Two protons and three neutrons in the 0f7/2 shell with a delta force: bounds on the lowest I = 5/2, T = 1/2 level

Two protons and three neutrons occupy one j = 7/2 orbit, a finite basis of 16 states, as in the simplest model of ⁴⁵Ti on a ⁴⁰Ca core. In MeV,
H = −2 n₀ − 2.1 n₁ − 0.48 n₂ − 0.99 n₃ − 0.23 n₄ − 0.94 n₅ − 0.12 n₆ − 1.63 n₇,
where n_J counts the pairs of angular momentum J = 0, …, 7 (isospin 1 for even J, 0 for odd). The pair energies are those of an attractive contact force whose spin-triplet strength is 2 times its singlet strength, scaled and rounded. Bound E, the lowest of the eight levels with total spin I = 5/2 and isospin T = 1/2.

Bounds are rounded outwards (lower ones down, upper ones up), and the certificate's collected terms down. Gaps and percentages come from the printed numbers.

⟨H⟩ depends only on the mean n_J ≥ 0, so minimizing it under any conditions that every state obeys bounds E from below. There are 5·4/2 = 10 pairs, so E ≥ 10·(−2.1) = −21. Written as a sum over pairs, T² fixes Y = n₀ + n₂ + n₄ + n₆ at T(T + 1)/2 + 3·5·3/8 = 6. Likewise I² fixes X = 2 n₁ + 6 n₂ + 12 n₃ + 20 n₄ + 30 n₅ + 42 n₆ + 56 n₇ at I(I + 1) + 5·3·j(j + 1) = 35/4 + 945/4 = 245. These sum rules give −17.580, at n₀ = 11/2, n₆ = 1/2 and n₇ = 4.

The square of the rank-k multipole operator (k = 2, …, 7) can't be negative. Recoupled into pairs, it is G_k = 5 + 2 Σ R_k(J) n_J ≥ 0, with R_k(J) = −8(−1)^J{7/2 7/2 J; 7/2 7/2 k} (a 6j symbol). The isovector one (k ≥ 1) is G′_k = 15 + 2 (Σ_(J even) − 3 Σ_(J odd)) R_k(J) n_J ≥ 0. The SO(5) quasi-spin Casimir gives n₀ = [(5 − v)(17 − v)/4 + t(t + 1) − 3/4]/8 at seniority v and reduced isospin t. State counting allows (v, t) = (3, 3/2), (3, 1/2) and (5, 1/2), with n₀ = 5/4, 7/8 and 0, so n₀ ≤ 5/4.

Of these 14 inequalities the minimum violates six. Each step imposes the violated one that raises the bound most. Only the closest runners-up are named, and bounds come from the unrounded minima.
1. Imposing n₀ ≤ 5/4 gives E ≥ −11.366, at n₀ = 5/4, n₁ = 5/36, n₂ = 19/4 and n₇ = 139/36. In its place, G₇ (which was −6.0) would give −14.745, G₅ (which was −6.0) would give −14.899 and G₃ (which was −4.8) would give −15.117.
2. G′₁ = 15 − (126 n₀ − 354 n₁ + 102 n₂ − 234 n₃ + 46 n₄ − 18 n₅ − 42 n₆ + 294 n₇)/63 is −87/7 there. Imposing G′₁ ≥ 0 gives E ≥ −11.302, at n₀ = 5/4, n₁ ≈ 1.045, n₂ = 217/64, n₆ = 87/64 and n₇ ≈ 2.955. In its place, G₇ (which was −1.7) would give −11.325.
Now all 14 hold. For a certificate, subtract the conditions with rounded multipliers, collect terms, and give all 10 pairs the lowest coefficient:
H ≥ H − 1.46 (5/4 − n₀) − 0.0051 G′₁ − 1.62 (Y − 6) − 0.00968 (X − 245)
≥ 10.19010 − 2.14980 n₀ − 2.14802 n₁ − 2.14983 n₂ − 1.12511 n₃ − 2.03988 n₄ − 1.23186 n₅ − 2.14996 n₆ − 2.14828 n₇
≥ 10.19010 − 10·2.14996 ≥ −11.310. The unrounded certificate, which isn't printed, proves the stronger −11.302.
Leaving out one group at a time, the linear program falls to −12.894 without seniority and to −11.325 without the G′_k, and can spare the even-rank G_k or the odd-rank G_k.

Trial states in this sector bound E from above. One of greatest G₂, with n_J ≈ 0.93, 0.86, 2.86, 0.58, 0.69, 0.06, 1.52, 2.49, gives E ≤ −10.081. The best I = 5/2, T = 1/2 vector in 117 determinants (50 ms), with n_J ≈ 1.06, 0.94, 2.53, 0.47, 0.84, 0.20, 1.56, 2.39, gives E ≤ −10.245. The best vector's excess of 1.065 MeV over −11.310 comes from the certificate's terms (multiplier times value in the unrounded state), led by 1.02485·0.467 for n₃ (45%), 1.46·0.187 for (5/4 − n₀) (26%), 0.9181·0.204 for n₅ (18%), 0.11008·0.844 for n₄ (9%) and 0.0051·5.11 for G′₁ (2%).

For O of the form a†a†a† (T1) or a†a†a (T2), the three-body terms of O†O + OO† ≥ 0 cancel, which leaves 37 matrix conditions on the n_J, of size ≤ 8. Step 2 violates nine, above all T2 at rank 9/2 and isospin 1/2. That one implies −28 n₀ + 124 n₁ − 24 n₂ + 175 n₃ + 10 n₄ + 69 n₅ + 35 n₆ − 48 n₇ ≥ 0, where step 2 has −81, and this cut alone gives −11.265. With all 37, a minimum (uncertified) has n_J ≈ 1.25, 1.39, 2.09, 0.00, 1.17, 0.08, 1.48, 2.53.
conditions | E ≥ | gap | time
sum rules | −17.580 | 230% | <1 ms
linear program | −11.302 | 33% | 2 ms
+ T1 | −11.302 | 33% | 30 ms
+ T2 | −11.071 | 26% | 70 ms
Gaps to the upper bound are shares of the 3.189 MeV of binding below −7.056, the mean energy of all T = 1/2 states. So −11.071 ≤ E ≤ −10.245 MeV, with the lower bound from the T2 row, whose own certificate isn't printed.

Nearby spins have these numbers of levels, two lower bounds and upper bound.
I | levels | linear program | + T1, T2 | E ≤
1/2 | 3 | −10.832 | −10.635 | −8.340
3/2 | 6 | −11.351 | −11.128 | −9.621
5/2 | 8 | −11.302 | −11.071 | −10.245
7/2 | 10 | −12.256 | −11.615 | −10.712
9/2 | 10 | −11.148 | −10.858 | −9.472
11/2 | 10 | −11.041 | −10.704 | −9.636
13/2 | 9 | −10.368 | −10.040 | −8.556
15/2 | 8 | −10.770 | −10.279 | −8.895
The lowest T = 1/2 level lies at or below −10.712. Run on all 14 possible spins, listed or not, the linear program leaves I = 1/2, 3/2, 5/2, 7/2, 9/2, 11/2 or 15/2 for it, the least bound among the rest being −10.368 at I = 13/2. Adding T1 and T2 leaves 3/2 ≤ I ≤ 9/2, the least bound among the rest being −10.704 at I = 11/2.